A spin-5 Bose gas with collision energies 2, 0, 0, 6, 3, 6: bounds for all particle numbers

N bosons of spin f = 5 share one spatial mode, so each has 11 states. With n_F the number of pairs of total spin F = 0, 2, 4, 6, 8, 10,
H = 2 n₀ + 6 n₆ + 3 n₈ + 6 n₁₀.
Bound the ground-state energy E_N for every N, and the energy per pair e = lim 2E_N/N².

Bounds are rounded outwards (lower ones down, upper ones up), and the certificate's constant and x_F terms down. Gaps and percentages come from the printed numbers, and pair fractions are rounded to sum to 1.

The energy per pair is linear in the fractions x_F of pairs with each F, and any condensate bounds it from above. In one Zeeman state the x_F are squared Clebsch–Gordan coefficients, and the energies are about 6 for |5⟩, 4.579 for |4⟩, 5.242 for |3⟩, 3.919 for |2⟩, 3.555 for |1⟩ and 3.641 for |0⟩. The lowest has x = (0, 25/143, 20/143, 28/187, 504/2717, 1470/4199). Among all superpositions of two Zeeman states, the following have the two lowest interior minima. The state √p |4⟩ + √(1 − p) |−1⟩ has at most (87/19) p² + (9660/2717) (1 − p)² + 3.8558 p(1 − p), which is at most 2.937 at p = 19/50. The state √p |5⟩ + √(1 − p) |−4⟩ has 6 p² + (87/19) (1 − p)² + (5712/2717) p(1 − p), which is at most 3.111 at p = 355/853. Varying all 11 amplitudes gives e ≤ 2.846, with x ≈ (0.00022, 0.07643, 0.25145, 0.06432, 0.39535, 0.21223).

For k = 1, …, 10, the rank-k multipole's square, N + 2 Σ R_k(F) n_F with the 6j symbol R_k(F) = 11{5 5 F; 5 5 k}, isn't negative. So G_k = Σ R_k(F) x_F ≥ −1/(N − 1), which tends to 0. Minimizing over the x_F under such conditions bounds e from below. Start from e ≥ 0 at x₂ = 1, and each time impose the violated one that gains most. Bounds come from the unrounded minima.
1. G₁ = (−30 x₀ − 27 x₂ − 20 x₄ − 9 x₆ + 6 x₈ + 25 x₁₀)/30 is −0.9 there. Imposing G₁ ≥ 0 gives e ≥ 2.307, at x₄ = 3/13 and x₈ = 10/13. In its place, G₃ (which was −0.45) would give no gain, G₆ (which was −0.38) would give no gain and G₈ (which was −0.45) would give no gain.
2. G₂ = (390 x₀ + 277 x₂ + 60 x₄ − 149 x₆ − 174 x₈ + 225 x₁₀)/390 is −4/13 there. Imposing G₂ ≥ 0 gives e ≥ 2.477, at x₄ = 5/13, x₈ = 100/247 and x₁₀ = 4/19. In its place, G₃ (which was −0.19) would give 2.445.
3. G₄ = (234 x₀ + 36 x₂ − 107 x₄ + 36 x₆ + 36 x₈ + 36 x₁₀)/234 is −0.0812 there. Imposing G₄ ≥ 0 gives e ≥ 2.531, at x₂ ≈ 0.090, x₄ ≈ 0.252, x₈ ≈ 0.472 and x₁₀ ≈ 0.186. In its place, G₇ (which was −0.090) would give 2.521.
4. G₃ = (−2730 x₀ − 1232 x₂ + 805 x₄ + 1036 x₆ − 924 x₈ + 900 x₁₀)/2730 is −0.065 there. Imposing G₃ ≥ 0 gives e ≥ 2.668, at x₂ ≈ 0.1526, x₄ ≈ 0.2517, x₈ ≈ 0.3020 and x₁₀ ≈ 0.2937.
5. G₈ = (41990 x₀ − 18734 x₂ + 6460 x₄ + 14611 x₆ + 2001 x₈ + 25 x₁₀)/41990 is −0.0148 there. Imposing G₈ ≥ 0 gives e ≥ 2.670, at x₀ ≈ 0.006, x₂ ≈ 0.137, x₄ ≈ 0.260, x₈ ≈ 0.308 and x₁₀ ≈ 0.289.
All 10 now hold. As Σ x_F = 1,
2 x₀ + 6 x₆ + 3 x₈ + 6 x₁₀ ≥ 2.6701 + 2.424 G₁ + 3.786 G₄ + 2.204 G₃ + 0.1719 G₈ + 2.5784 x₆,
so for every N, 2.6701 N(N − 1) − 8.5859 N ≤ 2E_N ≤ 2.846 N(N − 1). This certificate is rounded.

Unrounded, the best condensate has, for k ≤ 8, G₁ ≈ 0, G₂ ≈ 0.015, G₃ ≈ 0, G₄ ≈ 0.00037, G₅ ≈ 0.23, G₆ ≈ 0.14, G₇ ≈ 0.025, G₈ ≈ 0.046. With its energy rounded up to 2.846, the excess of 0.1759 over 2.6701 comes from the certificate's terms (multiplier times value in the unrounded state), led by 2.5784·0.0643 for x₆ (94%) and 0.1719·0.0462 for G₈ (5%).

Any q of the bosons have at least the q-particle ground energy, so that energy per pair also bounds e. It can be taken for the plain H, or after subtracting the best multiples of the G_k.
q | levels | e ≥, plain | e ≥, with G_k | gap | time
2 | 6 | 0.000 | 2.670 | 17% | 1 ms
3 | 18 | 0.977 | 2.670 | 17% | 0.1 s
4 | 55 | 1.606 | 2.672 | 17% | 0.5 s
6 | 338 | 1.988 | 2.701 | 14% | 2 s
Gaps are shares of 257/66 − 2.846, the gain over the mean pair energy. So 2.701 ≤ e ≤ 2.846, with the lower bound from the row q = 6, whose own certificate isn't printed. With the energy capped at that upper bound, the linear program proves that the optimal condensate has x₀ ≤ 0.034 and a spin per boson, √(30 G₁), of at most 1.46.

At finite N, the bounds on E_N are:
N | ≥ (same certificate) | ≥ (linear program at this N) | ≤ (diagonalization) | ≤ (condensate)
5 | 5.2 | 14.4 | 19.2 | 28.5
6 | 14.2 | 24.2 | 29.9 | 42.7
8 | 40.4 | 51.7 | 64.2 | 79.7
9 | 57.4 | 69.4 | 84.8 | 102.5
12 | 124.7 | 137.4 | 163.7 | 187.9